Anisotropic two-photon Rabi model with a Stark term: third level of a sector

A doublet (σz = ±1, σ₊ = σ₋† = |↑⟩⟨↓|) couples to an untruncated oscillator a. In units of a's quantum,
H = a†a + 2.5σz + 0.1σz a†a + 0.4(a²σ₊ + a†²σ₋) + 0.3(a†²σ₊ + a²σ₋).
Enclose the third-lowest eigenvalue E among the states that H connects to |0,↓⟩ (no quanta).

Bounds are rounded outwards (lower ones down, upper ones up). Gaps come from the printed numbers.

a²σ₊ annihilates |0,↓⟩, and a†²σ₊ and a†²σ₋ alternately generate |0,↓⟩, |2,↑⟩, |4,↓⟩, |6,↑⟩, |8,↓⟩, …. In this chain d(n) = ⟨n|H|n⟩ and β(n) = ⟨n−1|H|n⟩², counting sites from 0.
|4j,↓⟩: d(2j) = 4j − 2.5 − 0.1(4j) = 3.6j − 2.5, β(2j) = 0.16(4j)(4j−1).
|4j+2,↑⟩: d(2j+1) = (4j+2) + 2.5 + 0.1(4j+2) = 4.4j + 4.7, β(2j+1) = 0.09(4j+2)(4j+1).
Thus d = −2.5, 4.7, 1.1, 9.1, 4.7, 13.5, 8.3, 17.9, … and β = 0, 0.18, 1.92, 2.7, 8.96, 8.1, 21.12, 16.38, ….

For any weight q > 0, a link can lower the energy by at most qψ(n)² + (β/q)ψ(n−1)², by a completed square. So H ≥ diag R, with R(n) = d(n) − q(n) − β(n+1)/q(n+1) and q(0) = 0. For the tail, q(2j) = 0.4(4j) and q(2j+1) = 0.625(4j+2) give
R(2j) = 3.6j − 2.5 − 0.4(4j) − 0.144(4j+1) = 1.424j − 2.644,
R(2j+1) = 4.4j + 4.7 − 0.625(4j+2) − 0.4(4j+3) = 0.3j + 2.25.
Beyond site 12, R(n) ≥ R(13) = 4.05 ≥ x = 2.327, so there the pivots of H − x, eliminated inwards by p(n) = d(n) − x − β(n+1)/p(n+1), are at least q(n). From q(13) = 16.25, rounding down:
p(12): 16.773 − 58.5/16.25 → 13.173
p(11): 24.373 − 88.32/13.173 → 17.668
p(10): 13.173 − 41.58/17.668 → 10.819
p(9): 19.973 − 60.8/10.819 → 14.353
p(8): 9.573 − 27.54/14.353 → 7.654
p(7): 15.573 − 38.4/7.654 → 10.556
p(6): 5.973 − 16.38/10.556 → 4.421
p(5): 11.173 − 21.12/4.421 → 6.395
p(4): 2.373 − 8.1/6.395 → 1.106
p(3): 6.773 − 8.96/1.106 → −1.329
p(2): −1.227 + 2.7/1.329 → 0.804
p(1): 2.373 − 1.92/0.804 → −0.016
p(0): −4.827 + 0.18/0.016 → 6.423
With two negative pivots, Sylvester's law of inertia allows at most two levels below x, so E ≥ 2.327.

Cutting the chain after site 12 can only raise each level (Ritz). At x = 2.329, rounding up:
p(12): 16.771 → 16.771
p(11): 24.371 − 88.32/16.771 → 19.105
p(10): 13.171 − 41.58/19.105 → 10.995
p(9): 19.971 − 60.8/10.995 → 14.442
p(8): 9.571 − 27.54/14.442 → 7.665
p(7): 15.571 − 38.4/7.665 → 10.562
p(6): 5.971 − 16.38/10.562 → 4.421
p(5): 11.171 − 21.12/4.421 → 6.394
p(4): 2.371 − 8.1/6.394 → 1.105
p(3): 6.771 − 8.96/1.105 → −1.337
p(2): −1.229 + 2.7/1.337 → 0.791
p(1): 2.371 − 1.92/0.791 → −0.056
p(0): −4.829 + 0.18/0.056 → −1.614
Three are negative, so E < 2.329.

Likewise, with more digits and enough sites to converge, for levels 1 to 4:
level | uncoupled | lower | upper
1 | −2.5 | −2.5271 | −2.5270
2 | 1.1 | 0.2522 | 0.2523
3 | 4.7 | 2.3278 | 2.3279
4 | 4.7 | 4.2610 | 4.2611
Levels 3 and 4 stay at least 1.93 apart.

Levels 2 to 4 have the mean spacing D ≈ 2.00. Each row is a separate certificate, whose pivots keep more digits than the worked ones.
last site kept | lower (pivots) | upper (chain cut there) | gap/D | time
2 | 0.20 (tail) | 5.20 | 2.5 | 3 ms
4 | 1.62 (tail) | 3.33 | 0.86 | 4 ms
7 | 2.306 | 2.384 | 0.039 | 4 ms
10 | 2.3272 | 2.3293 | 0.0011 | 4 ms
14 | 2.3278720 | 2.3278806 | 4.3e-6 | 4 ms
18 | 2.327874839 | 2.327874861 | 1.1e-8 | 5 ms
(tail): set by the least R further out.

The uncertified eigenvector's largest weights are 58% on |8,↓⟩, 12% on |12,↓⟩ and 11% on |10,↑⟩, with ⟨a†a⟩ ≈ 8.49 and ⟨σz⟩ ≈ −0.538.